Solvable potentials from below for a quadratic potential with a 1/r⁴ core in four dimensions

(a) A particle in four dimensions has H = −∇² + V with V = 4r² + 1/(4r⁴) (ħ²/2m = 1). E₀ < E₁ < … are its levels among radial states. Bound the first levels from below, each by its own solvable potential, and enclose the spacing E₁ − E₀.
(b) E₀ < E₁ < … are its levels with angular momentum ℓ = 1. The rest is as in (a).

Bounds are rounded outwards (lower ones down, upper ones up). Percentages and bounds on E₁ − E₀ come from the rounded numbers as printed.

(a) Here ∇²ψ = ψ″ + 3ψ′/r, with weight r³.

By the min–max principle, V ≥ V₀ + C everywhere puts each level at least C above the matching level of V₀. The best V₀ can differ for each n.

Level n = 0. The isotonic potential V₀ = 4r² + 7/(9r²) has levels eₙ = 2(4n + 14/3). Since
  r⁴(V − V₀ + 49/81) = 49r⁴/81 − 7r²/9 + 1/4 = (49/81)(r² − 9/14)² ≥ 0
min–max gives E₀ ≥ 28/3 − 49/81 = 707/81.

Level n = 1. With the same comparison to V₀ = 4r² + 7/(9r²), min–max gives E₁ ≥ 52/3 − 49/81 = 1355/81.

Level n = 2. With the same comparison to V₀ = 4r² + 7/(9r²), min–max gives E₂ ≥ 76/3 − 49/81 = 2003/81.

Upper bounds. The eigenvalues of H on any two-dimensional subspace, its Ritz values, lie above E₀ and E₁ in turn. Take φ = r e^(−9r²/8) and the orthogonal χ = (r² − 4/3)φ. Matrix elements are taken as (g, Hh) = ∫(g′h′ + Vgh). Averaging over the normalized φ², ⟨rⁿ⁺²⟩/⟨rⁿ⟩ = 2(n + 6)/9, so ⟨1/r⁴⟩ = 81/32, ⟨1/r²⟩ = 9/8, ⟨r²⟩ = 4/3, ⟨r⁴⟩ = 64/27 and ⟨r⁶⟩ = 1280/243. Then
  (φ, Hφ) = ⟨145r²/16 − 9/2 + 1/r² + 1/(4r⁴)⟩ = 145/12 − 9/2 + 9/8 + 81/128 = 3587/384
  (φ, Hχ) = ⟨145r⁴/16 − 253r²/12 + 9 − 13/(12r²) − 1/(3r⁴)⟩ = 580/27 − 253/9 + 9 − 39/32 − 27/32 = 133/432
  (χ, Hχ) = ⟨145r⁶/16 − 113r⁴/3 + 442r²/9 − 63/4 + 10/(9r²) + 4/(9r⁴)⟩ = 11600/243 − 7232/81 + 1768/27 − 63/4 + 5/4 + 9/8 = 20527/1944
  ‖χ‖² = ⟨r⁴ − 8r²/3 + 16/9⟩ = 64/27 − 32/9 + 16/9 = 16/27
The Ritz values solve (E − 3587/384)(E − 20527/1152) = 17689/110592, so E₀ ≤ 3911/288 − √((4883/1152)² + 17689/110592) < 9.33 and E₁ ≤ 3911/288 + √((4883/1152)² + 17689/110592) < 17.84.

So 8.72 ≤ E₀ ≤ 9.33 and 16.72 ≤ E₁ ≤ 17.84, which gives 7.39 ≤ E₁ − E₀ ≤ 9.12. Numerically (not certified) the levels are 9.246, 17.704 and 26.042, so the lower bounds 8.72, 16.72 and 24.72 miss by 6.2%, 12% and 16% of the first spacing.

(b) Writing ψ = rYf(r), with Y a spherical harmonic, makes f a radial function in 6 dimensions, with ∇²f = f″ + 5f′/r and weight r⁵.

Level n = 0. The isotonic potential V₀ = 4r² + 33/(64r²) has levels eₙ = 2(4n + 25/4). Since
  r⁴(V − V₀ + 11/40) = 11r⁴/40 − 33r²/64 + 1/4 = (11/40)(r² − 15/16)² + 17/2048 ≥ 0
min–max gives E₀ ≥ 25/2 − 11/40 = 489/40.

Level n = 1. The isotonic potential V₀ = 4r² + 25/(36r²) has levels eₙ = 2(4n + 19/3). Since
  r⁴(V − V₀ + 1/2) = r⁴/2 − 25r²/36 + 1/4 = (1/2)(r² − 25/36)² + 23/2592 ≥ 0
min–max gives E₁ ≥ 62/3 − 1/2 = 121/6.

Level n = 2. With the same comparison to V₀ = 4r² + 25/(36r²), min–max gives E₂ ≥ 86/3 − 1/2 = 169/6.

Upper bounds. Take φ = √r·e^(−13r²/12) and the orthogonal χ = (r² − 21/13)φ. Averaging over the normalized φ², ⟨rⁿ⁺²⟩/⟨rⁿ⟩ = 3(n + 7)/13, so ⟨1/r⁴⟩ = 169/135, ⟨1/r²⟩ = 13/15, ⟨r²⟩ = 21/13, ⟨r⁴⟩ = 567/169 and ⟨r⁶⟩ = 18711/2197. Then
  (φ, Hφ) = ⟨313r²/36 − 13/6 + 1/(4r²) + 1/(4r⁴)⟩ = 2191/156 − 13/6 + 13/60 + 169/540 = 87103/7020
  (φ, Hχ) = ⟨313r⁴/36 − 3205r²/156 + 19/4 − 2/(13r²) − 21/(52r⁴)⟩ = 19719/676 − 22435/676 + 19/4 − 2/15 − 91/180 = 142/1521
  (χ, Hχ) = ⟨313r⁶/36 − 506r⁴/13 + 16879r²/338 − 491/52 − 105/(676r²) + 441/(676r⁴)⟩ = 650727/8788 − 286902/2197 + 354459/4394 − 491/52 − 7/52 + 49/60 = 1012889/65910
  ‖χ‖² = ⟨r⁴ − 42r²/13 + 441/169⟩ = 567/169 − 882/169 + 441/169 = 126/169
The Ritz values solve (E − 87103/7020)(E − 1012889/49140) = 10082/862407, so E₀ ≤ 18029/1092 − √((50396/12285)² + 10082/862407) < 12.41 and E₁ ≤ 18029/1092 + √((50396/12285)² + 10082/862407) < 20.62.

So 12.22 ≤ E₀ ≤ 12.41 and 20.16 ≤ E₁ ≤ 20.62, which gives 7.75 ≤ E₁ − E₀ ≤ 8.40. Numerically (not certified) the levels are 12.392, 20.582 and 28.747, so the lower bounds 12.22, 20.16 and 28.16 miss by 2.1%, 5.2% and 7.2% of the first spacing.